Bounds from closed walks for the Hubbard model on a two-dimensional net with four-rings, 12-rings and five sites per cell at n = 1

Spin-½ electrons move on an infinite two-dimensional lattice with sites A, B, C, D and E in each cell. Each cell's bonds, with the far end's cell offset in brackets, are of two types:
  α: D–D(0,1), C–C(1,1), with t = 1
  β: A–C, A–D, B–C, B–D, C–E, D–E, with t = 1.5
Coordination numbers are 2 for A, B and E, and 5 for C and D.

  H = −Σ_bonds t T_ij + Σ_sites U d_i,

with T_ij = Σ_σ (c†_iσ c_jσ + h.c.), n_i = n_i↑ + n_i↓ and d_i = n_i↑ n_i↓. Here U = 16. There is n = 1 electron per site, and e is the ground-state energy per site. What do closed walks prove about e and ⟨d⟩?

Bounds are rounded outwards (lower ones down, upper ones up). Gaps come from the printed bounds, as does the percentage after “at least”, which is rounded down.

The Langer–Mattis bound. The lattice is bipartite, so averaging over particle–hole conjugation makes every ⟨n_iσ⟩ = ½. Then b_iσ = (2n_i,−σ − 1)c_iσ has {b, b†} = 1 and ⟨{c, b†}⟩ = 0, so c and b obey Pauli's principle as two orbitals would. Since d = (c†b + b†c)/4 + n_σ/2, H is quadratic in them apart from U/4 per site, and a level ε of the hopping matrix gives the block [[ε, 2], [2, 0]] for each spin. Filling the negative levels gives
  e ≥ 4 − avg √(ε² + 16),
where avg is the mean over that matrix's spectrum. The Fermi sea in a staggered magnetic field ±Δ has ⟨d_i⟩ = ¼ − m_i², m_i being its staggered shift of ⟨n_i↑⟩. With |U|m² ≥ 2Δm − Δ²/|U|,
  e ≤ 4 + Δ²/16 − avg √(ε² + Δ²).

At wave vector k the levels solve ε⁵ + (2 cos k₂ + 2 cos(k₁ + k₂))ε⁴ − (13.5 − 2 cos k₁ − 2 cos(k₁ + 2k₂))ε³ − (13.5 cos k₂ + 13.5 cos(k₁ + k₂))ε² = 0. Let w count the walks of j steps to each site, weighted by the product of their t. Then Σw², averaged over the start, is M_2j = avg ε^2j.
  From A (and likewise B and E), by j:
    1: 1.5 on C, D. Σw² = 4.5.
    2: 4.5 on A, B, E; 1.5 on C(−1,−1), D(0,−1), D(0,1), C(1,1). Σw² = 69.75.
    3: 23.25 on C, D; 2.25 on A(−1,−1), B(−1,−1), E(−1,−1), A(0,−1), B(0,−1), E(0,−1), A(0,1), B(0,1), E(0,1), A(1,1), B(1,1), E(1,1); 1.5 on C(−2,−2), D(0,−2), D(0,2), C(2,2). Σw² = 1150.875.
    4: 69.75 on 3 sites including the start; 34.875 on 4 sites; 10.125 on 4 sites; 2.25 on 12 sites; 1.5 on 4 sites. Σw² ≈ 19940.
    5: 383.625 on C, D; 67.5 on 12 sites; 46.5 on 4 sites; 10.125 on 12 sites; 2.25 on 12 sites; 1.5 on 4 sites. Σw² ≈ 358960.
  From C (and likewise D), by j:
    1: 1.5 on A, B, E; 1 on C(−1,−1), C(1,1). Σw² = 8.75.
    2: 8.75 on C; 6.75 on D; 1.5 on A(−1,−1), B(−1,−1), E(−1,−1), A(1,1), B(1,1), E(1,1); 1 on C(−2,−2), C(2,2). Σw² = 137.625.
    3: 23.25 on A, B, E; 16.5 on C(−1,−1), C(1,1); 6.75 on D(−1,−1), D(0,−1), D(0,1), D(1,1); 1.5 on A(−2,−2), B(−2,−2), E(−2,−2), A(2,2), B(2,2), E(2,2); 1 on C(−3,−3), C(3,3). Σw² = 2363.9375.
    4: 137.625 on C; 118.125 on D; 34.875 on 6 sites; 24.25 on C(−2,−2), C(2,2); 10.125 on 6 sites; 6.75 on 8 sites; 1.5 on 6 sites; 1 on C(−4,−4), C(4,4). Σw² ≈ 42363.
Carried on to j = 6, this gives M_2 = (3 × 4.5 + 2 × 8.75)/5 = 6.2, M_4 = (3 × 69.75 + 2 × 137.625)/5 = 96.9, M_6 = 1636.1, M_8 = 28909.225, M_10 = 528401.7 and M_12 ≈ 9921300. Numbers marked ≈ are rounded from exact fractions, which the later steps use.

In x = ε², the square root has negative even derivatives and positive odd ones. So Gauss's quadrature overestimates its mean, and Radau's, with an extra node at x = 0, underestimates it.
  One Gauss node, at M_2: e ≥ 4 − √(6.2 + 16) ≥ −0.7117.
  One Radau node, at M_4/M_2 = 969/62 with weight M_2²/M_4 = 1922/4845, and Δ = 7.6: 4 + 3.61 − (2923/4845) × 7.6 − (1922/4845)√(969/62 + 57.76) gives e ≤ −0.3735.
More nodes are zeros of the orthogonal polynomials P_(j+1) = εP_j − a_j P_(j−1), with a_j = 6.2, 2923/310, 377105/181226, ≈9.7349, ≈4.2475, ≈6.2447. An equation with ≈ has rounded coefficients, and the nodes solve the exact one. Each sum is of weight × square root, and its bound is certified from unrounded values.
  Gauss, to M_6: 5846x² − 103532x + 75421 = 0 at 0.76120 and 16.94869; 0.66401 × 4.09404 + 0.33599 × 5.74009 ≈ 4.64710, so e ≥ −0.6471.
  Radau, to M_8, Δ = 7.6: x² − 27.445x + 165.05 ≈ 0 at 8.89995 and 18.54480; 0.55614 × 7.60000 + 0.21060 × 8.16455 + 0.23326 × 8.73526 ≈ 7.98370, so e ≤ −0.3737.
  Gauss, to M_10: x³ − 31.692x² + 240.27x − 54.798 ≈ 0 at 0.23532, 11.91840 and 19.53851; 0.59744 × 4.02931 + 0.23701 × 5.28379 + 0.16555 × 5.96142 ≈ 4.64650, so e ≥ −0.6465.
  Radau, to M_12, Δ = 7.6: x³ − 37.937x² + 411.65x − 1085.5 ≈ 0 at 3.88591, 13.78008 and 20.27094; 0.52807 × 7.60000 + 0.10863 × 7.85149 + 0.24443 × 8.45814 + 0.11887 × 8.83351 ≈ 7.98370, so e ≤ −0.3737.
Walks of 16, 24 or 32 steps give −0.6465 ≤ e ≤ −0.3737, in <0.1 s. By Radau's rule the lower formula is at most −0.6464.

Anderson's bound instead spreads one cell of H − μN over equivalent terms of an operator h on the sites A00 B00 C00 D00 E00 D01, numbered from 1, and takes its lowest level over all particle numbers. Sites are named by position, so B10 is site B of cell (1,0). The best weights, at μ = 8, round to
  h = −2 T_46 − 2.37(T_13 + T_23 + T_35)/3 − 6.63(T_14 + T_24 + T_45)/3 + 48(d_1 + d_2 + d_5)/3 + 0.34 d_3 + 30.7 d_4 + 0.96 d_6 − 24(n_1 + n_2 + n_5)/3 − 0.17 n_3 − 15.35 n_4 − 0.48 n_6.
With 0, 1, 2, … electrons the lowest levels are about 0.00, −17.20, −27.11, −34.54, −41.52, −42.29, −42.732, −42.29, −41.52, −34.54, −27.11, −17.20, 0.00. The proved minimum gives e ≥ [−42.7318 + 8 × 5]/5 ≥ −0.5464.
Below, U varies, and the best bounds' gap is relative to |upper bound|.
U | Langer–Mattis | cluster | upper bound | gap
4 | −1.2587 | −1.4063 | −1.0432 | 21%
8 | −0.9777 | −0.9775 | −0.6784 | 44%
16 | −0.6465 | −0.5464 | −0.3737 | 46%
32 | −0.3666 | −0.2759 | −0.1919 | 44%
64 | −0.1909 | −0.1379 | −0.0966 | 43%
The cluster is better at U = 8, 16, 32 and 64. At large U the two formulas tend to −12.4/|U| and −6.2/|U|.

At U = 16, a matrix-product state of bond dimension 120 on independent strips improves the upper bound to −0.4363, so at least 22% of the gap between the two 32-step bounds lies on the upper side. Thus −0.5464 ≤ e ≤ −0.4363. The lower bound comes from the cluster, as worked above. Since e is concave in U with slope ⟨d⟩, the chord to U = 32 gives ⟨d⟩ ≥ (−0.2759 + 0.4363)/16 ≥ 0.010, and that to U = 8 gives ⟨d⟩ ≤ (−0.4363 + 0.9775)/8 ≤ 0.068. Uncertified, the lower formula's slope is 0.029, and the best trial state has 0.023.